Closed walks for free fermions on an infinite sawtooth chain

Each site has one fermion mode, and the number of particles is free. H is the sum of h over all shifts of the site numbers by multiples of 2. Enclose the ground-state energy per cell, e₀, for
  (a) h = (−3c₁†c₂ − 2c₁†c₃ − 3c₂†c₃ + h.c.)
  (b) h = (−c₁†c₂ − c₁†c₃ − c₂†c₃ + h.c.)
  (c) h = (−c₁†c₂ − c₁†c₃ − c₂†c₃ + h.c.) + c₁†c₁ + c₂†c₂
  (d) h = (−c₁†c₂ − c₁†c₃ − c₂†c₃ + h.c.) + 2c₁†c₁ + 2c₂†c₂

Bounds, including intermediate ones, are rounded outwards (lower ones down, upper ones up). Percentages come from the rounded numbers as printed.

(a) Let T be the one-particle matrix, with traces per cell. Filling its negative levels gives e₀ = (tr T − S)/2, with S = tr |T|. S is bounded through the traces of powers of T, which are sums over closed walks. Here tr T = 0. Applied to each site's unit vector, T, T² and T³ give the nonzero amplitudes (with × marking repeats)
  site 1: {−3 ×2, −2 ×2}, {4 ×2, 6 ×4, 9 ×2, 26}, {−105 ×2, −96 ×2, −72, −39 ×2, −36 ×2, −12 ×2, −8 ×2}
  site 2: {−3 ×2}, {6 ×4, 9 ×2, 18}, {−105 ×2, −39 ×2, −36 ×3, −18 ×2, −12 ×2}
Their squared norms add up to tr T² = 26 + 18 = 44, tr T⁴ = 1014 + 630 = 1644 and tr T⁶ = 51716 + 29916 = 81632. By Hölder's inequality, √((tr T²)³/tr T⁴) ≤ S ≤ √(n tr T²) for n sites. That is √(44³/1644) ≤ S ≤ √(2·44), or 7.1982 ≤ S ≤ 9.3809.

By the rows' sums of absolute values, every level has a size x between 0 and 10. Sum over the levels a polynomial that is nonnegative there, and whose only odd power is x:
  (x − 4)²(10 − x)(x + 18) = −x⁴ + 228x² − 1568x + 2880, so S ≤ (−1644 + 228·44 + 2880·2)/1568 = 3537/392 ≤ 9.0230
  (x² − 11x + 26)²(x² + 22x + 147) = x⁶ − 164x⁴ + 13523x² − 69212x + 99372, so S ≤ (81632 − 164·1644 + 13523·44 + 99372·2)/69212 ≤ 8.7525
Finally, e₀ = −S/2.

Hence −4.3763 ≤ e₀ ≤ −3.5991, a gap of 22% of the upper bound's depth below the spectrum's mean (at 0). A grid of wavevectors gives −4.206 (uncertified).

(b) Here tr T = 0. Applied to each site's unit vector, T, T² and T³ give the nonzero amplitudes
  site 1: {−1 ×4}, {1 ×8, 4}, {−7 ×2, −5 ×2, −4, −2 ×4, −1 ×4}
  site 2: {−1 ×2}, {1 ×6, 2}, {−5 ×2, −2 ×5, −1 ×4}
So tr T² = 4 + 2 = 6, tr T⁴ = 24 + 10 = 34 and tr T⁶ = 184 + 74 = 258. By Hölder's inequality, √(6³/34) ≤ S ≤ √(2·6), or 2.5205 ≤ S ≤ 3.4642.

Now x ≤ 4:
  (2x − 3)²(4 − x)(x + 7) = −4x⁴ + 139x² − 363x + 252, so S ≤ (−4·34 + 139·6 + 252·2)/363 = 1202/363 ≤ 3.3113
  (x² − 4x + 3)²(x² + 8x + 19) = x⁶ − 23x⁴ + 235x² − 384x + 171, so S ≤ (258 − 23·34 + 235·6 + 171·2)/384 = 307/96 ≤ 3.1980
  x(x − 2)²(4 − x)(x² + 8x + 18) = −x⁶ + 26x⁴ − 232x² + 288x, so S ≥ (258 − 26·34 + 232·6)/288 = 383/144 ≥ 2.6597
Finally, e₀ = −S/2.

Hence −1.5990 ≤ e₀ ≤ −1.3298, a gap of 20% of the upper bound's depth below the spectrum's mean (at 0). A grid of wavevectors gives −1.513.

(c) Here tr T = 2. Applied to each site's unit vector, T, T² and T³ give the nonzero amplitudes
  site 1: {−1 ×4, 1}, {−1 ×4, 1 ×4, 5}, {−7 ×2, −5 ×2, −1 ×4, 1 ×4, 9}
  site 2: {−1 ×2, 1}, {−1 ×2, 1 ×4, 3}, {−5 ×2, −1 ×4, 1 ×4, 5}
So tr T² = 5 + 3 = 8, tr T⁴ = 33 + 15 = 48 and tr T⁶ = 237 + 83 = 320. By Hölder's inequality, √(8³/48) ≤ S ≤ √(2·8), or 3.2659 ≤ S ≤ 4.

Now x ≤ 5:
  (x − 2)²(5 − x)(x + 9) = −x⁴ + 57x² − 196x + 180, so S ≤ (−48 + 57·8 + 180·2)/196 = 192/49 ≤ 3.9184
  (2x² − 8x + 7)²(2x² + 16x + 39) = 8x⁶ − 172x⁴ + 1894x² − 3584x + 1911, so S ≤ (8·320 − 172·48 + 1894·8 + 1911·2)/3584 = 6639/1792 ≤ 3.7048
  x(2x − 5)²(5 − x)(8x² + 80x + 225) = −32x⁶ + 1300x⁴ − 18125x² + 28125x, so S ≥ (32·320 − 1300·48 + 18125·8)/28125 ≥ 3.3009
Finally, e₀ = (2 − S)/2.

Hence −0.8524 ≤ e₀ ≤ −0.6504, a gap of 12% of the upper bound's depth below the spectrum's mean (at 1). A grid of wavevectors gives −0.797.

(d) Here tr T = 4. Applied to each site's unit vector, T, T² and T³ give the nonzero amplitudes
  site 1: {−1 ×4, 2}, {−3 ×4, 1 ×4, 8}, {−13 ×2, −11 ×2, −1 ×4, 4 ×4, 28}
  site 2: {−1 ×2, 2}, {−3 ×2, 1 ×4, 6}, {−11 ×2, −1 ×4, 4 ×4, 18}
So tr T² = 8 + 6 = 14, tr T⁴ = 104 + 58 = 162 and tr T⁶ = 1432 + 634 = 2066. By Hölder's inequality, √(14³/162) ≤ S ≤ √(2·14), or 4.1156 ≤ S ≤ 5.2916.

Now x ≤ 6:
  (2x − 5)²(6 − x)(x + 11) = −4x⁴ + 339x² − 1445x + 1650, so S ≤ (−4·162 + 339·14 + 1650·2)/1445 = 7398/1445 ≤ 5.1198
  (x² − 5x + 5)²(x² + 10x + 30) = x⁶ − 35x⁴ + 575x² − 1250x + 750, so S ≤ (2066 − 35·162 + 575·14 + 750·2)/1250 = 4.7568
Finally, e₀ = (4 − S)/2.

Hence −0.3784 ≤ e₀ ≤ −0.0578, a gap of 16% of the upper bound's depth below the spectrum's mean (at 2). A grid of wavevectors gives −0.313.